A ring of 23 squares around 1/6 of a flux quantum

· A B C D E ·
· F G H I J ·
· K L ○ M N O
· P Q R S T U
V W · · · · ·

A flux f = 1/6 threads the hole ○, and the lettered unit squares are field-free, with Neumann walls. Bound the lowest eigenvalue λ₁ of the continuum magnetic Laplacian.

Bounds, including those on the difference between two levels, are rounded outwards (lower ones down, upper ones up). Gaps and that difference come from the printed bounds.

For an upper bound, let ψ have constant modulus, and let its phase change only across the strips from the hole to the outside: R of length 1; CH and KL of length 2; MNO of length 3. They add like resistors, to Σ1/length = 7/3, so λ₁ ≤ (π/3)²/(23×7/3) ≤ 0.0205.

From below, split ψ into its means on the squares and a remainder, which costs at least π². That gives 1/λ₁ ≤ 1/a + 1/π², where a is the lowest level of the squares' graph Laplacian, with the phase π/3 on QR. Less 0.00823, that matrix has these Gaussian pivots:

square | neighbours | diagonal | pivot
A | B F | 1.99177 | 1.992
B | A C G | 2.99177 | 2.490
C | B D H | 2.99177 | 2.590
D | C E I | 2.99177 | 2.606
E | D J | 1.99177 | 1.608
F | A G K | 2.99177 | 2.370
G | B F H L | 3.99177 | 2.869
H | C G I | 2.99177 | 2.002
I | D H J M | 3.99177 | 2.764
J | E I N | 2.99177 | 1.742
K | F L P | 2.99177 | 2.418
L | G K Q | 2.99177 | 1.832
M | I N S | 2.99177 | 2.472
N | J M O T | 3.99177 | 2.731
O | N U | 1.99177 | 1.626
P | K Q W | 2.99177 | 2.416
Q | L P R | 2.99177 | 1.733
R | Q S | 1.99177 | 1.415
S | M R T | 2.99177 | 1.697
T | N S U | 2.99177 | 1.594
U | O T | 1.99177 | 0.258
V | W | 0.99177 | 0.992
W | P V | 1.99177 | 0.00020

All 23 are positive, so a > 0.00823 and λ₁ ≥ 0.00822. On Crouzeix–Raviart triangles of diameter h:

h | edges | Liu's bound | linear Ritz | gap/Ritz | time
1 | 152 | 0.0088 | 0.0111 | 21% | 20 ms
1/2 | 580 | 0.00943 | 0.01032 | 8.6% | 40 ms
1/4 | 2264 | 0.00968 | 0.01004 | 3.6% | 60 ms
1/8 | 8944 | 0.00978 | 0.00993 | 1.5% | 0.3 s

Given Liu's bound on a higher level, Lehmann–Goerisch with quartic elements encloses two.

f | graph bound | given | λ₁ | λ₂ | strips' bound
1/16 | 0.00116 | λ₃ ≥ 0.359 | 0.001404 to 0.001405 | 0.1940 to 0.1941 | 3π²/10304 ≤ 0.00288
1/8 | 0.00465 | λ₃ ≥ 0.36 | 0.005581 to 0.005582 | 0.1865 to 0.1866 | 3π²/2576 ≤ 0.0115
1/6 | 0.00822 | λ₃ ≥ 0.361 | 0.009855 to 0.009856 | 0.1792 to 0.1793 | π²/483 ≤ 0.0205
1/4 | 0.0180 | λ₃ ≥ 0.363 | 0.02171 to 0.02172 | 0.1603 to 0.1604 | 3π²/644 ≤ 0.0460
3/8 | 0.0383 | λ₃ ≥ 0.365 | 0.04595 to 0.04596 | 0.1269 to 0.1270 | 27π²/2576 ≤ 0.104
7/16 | 0.0488 | λ₃ ≥ 0.365 | 0.05854 to 0.05856 | 0.1116 to 0.1117 | 21π²/1472 ≤ 0.141
1/2 | 0.0542 | λ₃ ≥ 0.365 | 0.06512 to 0.06513 | 0.1041 to 0.1042 | 3π²/161 ≤ 0.184

At f = 1/2 they avoid crossing by 0.0389 to 0.0391, and the lower quartic state has these probabilities, in percent and uncertified:

  · 6.1 6.1 6.1 6.1 6.1   ·
  · 5.3 5.2 5.5 5.3 5.4   ·
  · 4.1 3.4   ○ 3.4 4.3 4.7
  · 3.4 1.7 0.2 1.7 3.5 4.4
4.2 3.8   ·   ·   ·   ·   ·